How low can the lattice energy of rigid-ion Rb₂O be, over all crystal structures?

Ions are modelled as classical hard spheres with central point charges: Rb⁺ of radius 1.5 Å and O²⁻ of radius 1.4 Å. Two ions that don't overlap have the energy Z_i Z_j/r, with r in Å, so the unit is e²/(4πε₀ Å), about 14.4 eV. The radii only define a model, which needn't reproduce a real compound. Bound E₀, the infimum of the Ewald energy per formula unit over all periodic arrangements with the composition Rb₂O, at any density and with any cell.

Bounds are rounded outwards (lower ones down, upper ones up). Gaps and the bounds on M come from the printed energy bounds.

Onsager spreads each charge over its ion's surface. By Newton's theorem no pair energy changes, and the total with the self-energies Z²/(2R) is a nonnegative field energy. So E₀ ≥ −(2/1.5 + 4/1.4)/2 ≈ −(1.3333 + 2.8571)/2 ≥ −2.096. Shells of like sign may overlap, since that only lowers their repulsion. So the cations' shells can grow by δ if the anions' shrink by δ. The best δ solves 2/(1.5 + δ)² = 4/(1.4 − δ)², and δ = −0.3 gives E₀ ≥ −(2/1.2 + 4/1.7)/2 ≈ −(1.6667 + 2.3529)/2 ≥ −2.010.

The contact distances are Rb–Rb 3, Rb–O 2.9, O–O 2.8, and the radius ratio is 1.07. Each structure type (or its antitype) below has its free parameters tuned within a range and is shrunk until ions touch. Only the lowest six of seven types, and their nearest shells, are listed.
type | O around Rb | touching, to 0.5% | volume (Å³) | E, at most
fluorite | 4 at 2.90, 12 at 5.55 | Rb–O | 75.1 | −1.7375
rutile (c/a = 0.71) | 3 at 2.90–2.91, 2 at 4.94 | Rb–O | 100 | −1.6588
anatase (c/a = 2.76) | 3 at 2.90–2.91, 4 at 6.11 | Rb–O | 116 | −1.6546
CdI₂ (c/a = 1.22) | 3 at 2.90, 3 at 5.41 | Rb–O | 109 | −1.6377
ideal cristobalite | 2 at 2.90, 6 at 7.30 | Rb–O | 300 | −1.5356
cuprite | 2 at 2.90, 6 at 5.55 | Rb–O | 150 | −1.5318
The first is Fm-3m with a = 6.697, O at (0, 0, 0), Rb at (1/4, 1/4, 1/4).
The fluorite type lies 0.2725 above the better smearing bound. No shells overlap in it, so all of that is field energy.

More generally, replace each pair energy by a smooth h_ij(r) that is no larger beyond contact. If the matrix of Fourier transforms ĥ_ij(k) is positive semidefinite, the sum of h over all pairs and self-pairs is a sum of squares over k, so E₀ ≥ −[2h_RbRb(0) + h_OO(0)]/2. A semidefinite program takes h_ij as a Gaussian-smoothed pair energy plus a polynomial in r² times a Gaussian, and interval arithmetic verifies it. Its dual is the relaxed optimum, a set of neighbour shells (uncertified, and counted only above 0.02 neighbours) that no crystal need have. Gaps are relative to the best lattice energy found.
method | O touching Rb | h_RbRb(0), h_OO(0) | lower bound | gap | seconds (per Gaussian width)
ionic radii | – | 0.667, 2.857 | −2.096 | 21% | –
shifted radii | – | 0.833, 2.353 | −2.010 | 16% | –
degree 3 | 5.84 | 0.709, 2.258 | −1.838 | 5.8% | 0.2
degree 7 | 5.5 | 0.73055, 2.14468 | −1.8029 | 3.8% | 0.2
degree 15 | 5.35 | 0.7278, 2.1421 | −1.7989 | 3.5% | 0.5
degree 23 | 5.34 | 0.7274, 2.1426 | −1.7987 | 3.5% | 0.9
So −1.7987 ≤ E₀ ≤ −1.7375.

nearest shells | relaxed optimum | fluorite type
Rb around Rb | 9.05 at 3.19, 18.7 at 5.01 | 6 at 3.35, 12 at 4.74
O around Rb | 5.34 at 2.90, 13.9 at 5.46 | 4 at 2.90, 12 at 5.55
O around O | 12.1 at 4.30, 6.42 at 6.04 | 12 at 4.74, 6 at 6.70
Without the hard cores between like charges, the gap grows by less than a hundredth of itself.

Write E = −2M/2.9, so that M is the Madelung constant at the contact distance. The fluorite type has M ≥ 2.5193, and no arrangement of these ions has M > 2.6082.